Two-dimensional C₂¹¹⁺ at a bond length of 2.5, odd in x: a lower bound from the local energy, built term by term

An electron moves in the xz plane around two fixed nuclei on the z axis: A, of charge 6, at z = −1.25, and B, of charge 6, at z = 1.25. Its distances are a from A and b from B. E is the lowest level that is odd in x. In atomic units, without the constant Coulomb energy between A and B,
  H = −∇²/2 + V, with V = −6/a − 6/b.
A large variational calculation gives E ≈ −10.40917 (computed), and the continuum for this symmetry starts at 0. The task is to prove a lower bound without a basis set.

Use the elliptic coordinates λ = 2(a + b)/5 and μ = 2(a − b)/5, and let p = λ² − μ², so that λ ≥ 1, −1 ≤ μ ≤ 1 and V = −48λ/(5p). The lowest state is unique and has no nodes beyond those that its symmetry forces, so it is χ times a function of λ and μ that is even in μ, where χ = x. As ∇²χ = 0, ∇²(χf) = χΔf, where Δf = ∇²f + 2∇χ·∇f/χ. Then
  |∇λ|² = 16(λ² − 1)/(25p), |∇μ|² = 16(1 − μ²)/(25p), ∇λ·∇μ = 0, Δλ = 48λ/(25p), Δμ = −48μ/(25p).

The local energy of φ = χ exp(−S) is
  W = Hφ/φ = V + ΔS/2 − |∇S|²/2.
For any state ψ of this form, integration by parts gives ⟨ψ|H − W|ψ⟩ = ∫|∇ψ − ψ∇φ/φ|²/2 ≥ 0, so E ≥ inf W (Barta's inequality). Here S must be finite inside the region. It may have cusps, but no kink across a line, which would add a delta function to W. W is concave in the coefficients of S, so optimizing them is a convex problem with one constraint for each configuration, and only a few constraints are active. Adding a multiple of f to S changes W at the rate Δf/2 − ∇S·∇f. It can raise the best bound by at most its coefficient times the sum of these rates, weighted by the active constraints' Lagrange multipliers. Limits are for ε → 0⁺. Where W diverges, the constraint is that its leading coefficient is not negative, and the rates are those of that coefficient. The rates use the printed coefficients. Multipliers and optimized values are only computed. The multipliers add up to 1, apart from those where W diverges, and negligible ones are left out. “Proved” means that W ≥ the bound, with its denominators cleared, was verified rigorously for all configurations by Bernstein subdivision. Proved bounds are rounded down, and the gaps and their percentages come from the bounds and E as printed.

Start with S = αλ, for which
  W = −8α²(λ² − 1)/(25p) + 24(α − 10)λ/(25p).
With α = 10, E ≥ −32 is proved, which leaves a gap of 22 to the computed E.
At the optimum, the active constraints are:
  (1) λ = 1.5, μ = 1 (on the axis, 0.63 from B): W = −0.32α² + 1.152α − 11.52, multiplier 1
  (2) λ = 1 + ε, μ = 1 (at B): εW → 0.48α − 4.8, multiplier 11

Each new term comes from a scan of simple ones, with constants sized from the variational wave function. Every candidate in turn is added, with all the coefficients roughly optimized, and one is picked by how much of the gap it closes, with a penalty for a long Δf. The other candidates shown are sampled afterwards, favouring those that gain, but leaving out any that beat it or nearly tie. Pairs of the candidates shown are tried too, though some may be skipped. A pair is kept only if it looks clearly better than those tried that include the term picked and have no tiny coefficient. The search also tries dropping a term that it added earlier, or changing any constant in it. These tries are reported only when they are adopted.

Round 1. About 30 candidates are tried for a term βf, including these:
  f = ln(λ), Δf = 16(1/λ² + 2)/(25p).
  f = ln(0.2 + μ²), Δf = (32(1 − 4μ²)/(0.2 + μ²) + 64(μ⁴ − μ²)/(0.2 + μ²)²)/(25p).
  f = μ⁴/λ², Δf = 96(2μ²/λ² − μ⁴/λ⁴ − 4μ⁴/λ²)/(25p).
  f = λμ², Δf = 16λ(2 − 5μ²)/(25p).
  f = ln(2 + μ²), Δf = (32(1 − 4μ²)/(2 + μ²) + 64(μ⁴ − μ²)/(2 + μ²)²)/(25p).
One more from the sample is left out, because its weighted sum of rates is unreliable.
With all the coefficients optimized again:
  f | rates at (1), (2) | weighted sum | best β | bound
  ln(λ) | −3.6, 0.48 | 1.7 | no gain (meaning under about 1% of what is left to gain)
  ln(0.2 + μ²) | −1.3, −0.8 | −10 | −2.4 | −13.1
  μ⁴/λ² | 2.1, −2.9 | −30 | −2.0 | −13.3
  λμ² | −7.6, −0.48 | −13 | −3.2 | −15.7
  ln(2 + μ²) | −0.51, −0.32 | −4.0 | −7.4 | −10.7
Keep ln(2 + μ²), so that S = αλ + β ln(2 + μ²).
With β = −7.4 and α = 5.2, E ≥ −10.75 is proved, which leaves a gap of 0.34.
At the optimum, the active constraint is:
  (1) λ = 1.154, μ = 0.86 (0.37 from B): multiplier 1

Round 2. About 30 candidates are tried for a term γf, including these:
  f = ln(0.2 + μ²).
  f = ln(0.5 + λ), Δf = (48λ/(0.5 + λ) − 16(λ² − 1)/(0.5 + λ)²)/(25p).
  f = 1/(4 + μ) + 1/(4 − μ), Δf = 256(61μ² − 16)/(25(λ² − μ²)(μ² − 16)³).
  f = ln(4 + μ) + ln(4 − μ), Δf = (−48μ/(4 + μ) − 16(1 − μ²)/(4 + μ)² + 48μ/(4 − μ) − 16(1 − μ²)/(4 − μ)²)/(25p).
  f = ln(2 + λ² − μ²), Δf = (64(λ² − μ² − λ⁴ + μ⁴)/(2 + λ² − μ²)² − 64(1 − 2λ² − 2μ²)/(2 + λ² − μ²))/(25p).
With all the coefficients optimized again:
  f | rate at (1) | best γ | bound
  ln(0.2 + μ²) | −0.33 | −0.82 | −10.51
  ln(0.5 + λ) | −0.062 | −0.72 | −10.69
  1/(4 + μ) + 1/(4 − μ) | 0.0064 | 22 | −10.61
  ln(4 + μ) + ln(4 − μ) | −0.010 | −14 | −10.61
  ln(2 + λ² − μ²) | −0.11 | −0.48 | −10.68
Keep ln(0.2 + μ²), so that S = αλ + β ln(2 + μ²) + γ ln(0.2 + μ²).
With γ = −0.8, β = −5.345 and α = 5.15, E ≥ −10.514 is proved, which leaves a gap of 0.10.
At the optimum, the active constraints are:
  (1) λ = 1.156, μ = 0.74 (0.52 from B): multiplier 0.77
  (2) λ = 1.156, μ = 1 (on the axis, 0.20 from B): multiplier 0.23
Constraint (2) lies on μ = 1, where
  W = −8α²/25 − 8(2β + 5γ)/(25(λ² − 1)) + 24(α − 10)λ/(25(λ² − 1)).

Round 3. Try other constants in the term ln(2 + μ²), written as ln(k + μ²):
  k = 0.3: −10.747
  k = 1: −10.574
  k = 5: −10.465
  k = 10: −10.473
Keep k = 5, so that S = αλ + β ln(5 + μ²) + γ ln(0.2 + μ²).
With γ = −1.27, β = −8.391 and α = 5.14, E ≥ −10.466 is proved, which leaves a gap of 0.057.
At the optimum, the active constraints are:
  (1) λ = 1.156, μ = 0.75 (0.51 from B): multiplier 0.78
  (2) λ = 1.16, μ = 1 (on the axis, 0.20 from B): W = −8α²/25 + 29α/9 − 25β/27 − 125γ/27 − 290/9, multiplier 0.22

Round 4. About 25 candidates are tried for a term δf, including these:
  f = ln(λ² + μ²), Δf = 64(1 + λ² + μ²)/(25(λ² + μ²)²).
  f = ln(0.5 + λ).
  f = ln(3 + λ + μ) + ln(3 + λ − μ), Δf = (48(λ − μ)/(3 + λ + μ) + 16(μ² − λ²)/(3 + λ + μ)² + 48(λ + μ)/(3 + λ − μ) + 16(μ² − λ²)/(3 + λ − μ)²)/(25p).
  f = ln(λ).
  f = μ⁴/λ².
  f = λμ².
With all the coefficients optimized again:
  f | rates at (1), (2) | weighted sum | best δ | bound
  ln(λ² + μ²) | 0.649, −2.48 | −0.039 | −0.040 | −10.464
  ln(0.5 + λ) | −0.048, −0.16 | −0.073 | −0.75 | −10.416
  ln(3 + λ + μ) + ln(3 + λ − μ) | −0.11, 0.26 | −0.029 | −1.1 | −10.446
  ln(λ) | −0.10, −0.30 | −0.14 | −0.35 | −10.419
  μ⁴/λ² | 2.06, −7.11 | 0.043 | no gain
  λμ² | 1.79, −6.51 | −0.036 | no gain
Keep ln(0.5 + λ), so that S = αλ + β ln(5 + μ²) + γ ln(0.2 + μ²) + δ ln(0.5 + λ).
With δ = −0.75, γ = −1.27, β = −8.352 and α = 5.5995, E ≥ −10.4167 is proved, which leaves a gap of 0.0075.
At the optimum, the active constraints are:
  (1) λ = 1.246, μ = 1 (on the axis, 0.31 from B): multiplier 0.36
  (2) λ = 1.241, μ = 0.75 (0.61 from B): multiplier 0.36
  (3) λ = 1, μ = 0.75 (between A and B, 0.31 from B): multiplier 0.28
Constraint (3) lies on λ = 1, where
  W = 8(3α + 2δ − 30)/(25(1 − μ²)) − 48γμ²/(25(1 − μ²)(0.2 + μ²)) − 48βμ²/(25(1 − μ²)(5 + μ²)) + 16γ/(25(0.2 + μ²)) − 32γμ²/(25(0.2 + μ²)²) + 16β/(25(5 + μ²)) − 32βμ²/(25(5 + μ²)²) − 8(2γμ/(0.2 + μ²) + 2βμ/(5 + μ²))²/25.

Round 5. About 15 candidates are tried for a term ηf, including these:
  f = μ⁴, Δf = 192(μ² − 2μ⁴)/(25p).
  f = 1/λ², Δf = −96/(25λ⁴p).
  f = μ⁴/λ².
  f = μ²/λ, Δf = 16(2/λ − 2μ²/λ³ − 9μ²/λ)/(25p).
  f = μ⁶, Δf = 96(5μ⁴ − 8μ⁶)/(25p).
With all the coefficients optimized again:
  f | rates at (1), (2), (3) | weighted sum | best η | bound
  μ⁴ | −7.0, 2.0, 4.5 | −0.54 | −0.0057 | −10.4141
  1/λ² | 2.0, 1.1, −4.4 | −0.12 | −0.0082 | −10.4153
  μ⁴/λ² | −2.5, 1.7, 3.1 | 0.58 | no gain
  μ²/λ | −1.7, 1.3, 1.5 | 0.28 | no gain
  μ⁶ | −10, 2.2, 5.0 | −1.4 | −0.0016 | −10.4142
Keep μ⁴, so that S = αλ + β ln(5 + μ²) + γ ln(0.2 + μ²) + δ ln(0.5 + λ) + ημ⁴.
With η = −0.006, δ = −0.75, γ = −1.286, β = −8.203 and α = 5.5987, E ≥ −10.4142 is proved, which leaves a gap of 0.0050.

In all, S = 5.5987λ − 8.203 ln(5 + μ²) − 1.286 ln(0.2 + μ²) − 0.75 ln(0.5 + λ) − 0.006μ⁴
gives E ≥ −10.4142. The gap is 0.023% of the first one, and 0.048% of the binding energy. Optimized, all the terms give −10.4141, and leaving out one that was added earlier would give:
  without ln(5 + μ²): −10.69
  without ln(0.2 + μ²): −10.61
  without ln(0.5 + λ): −10.462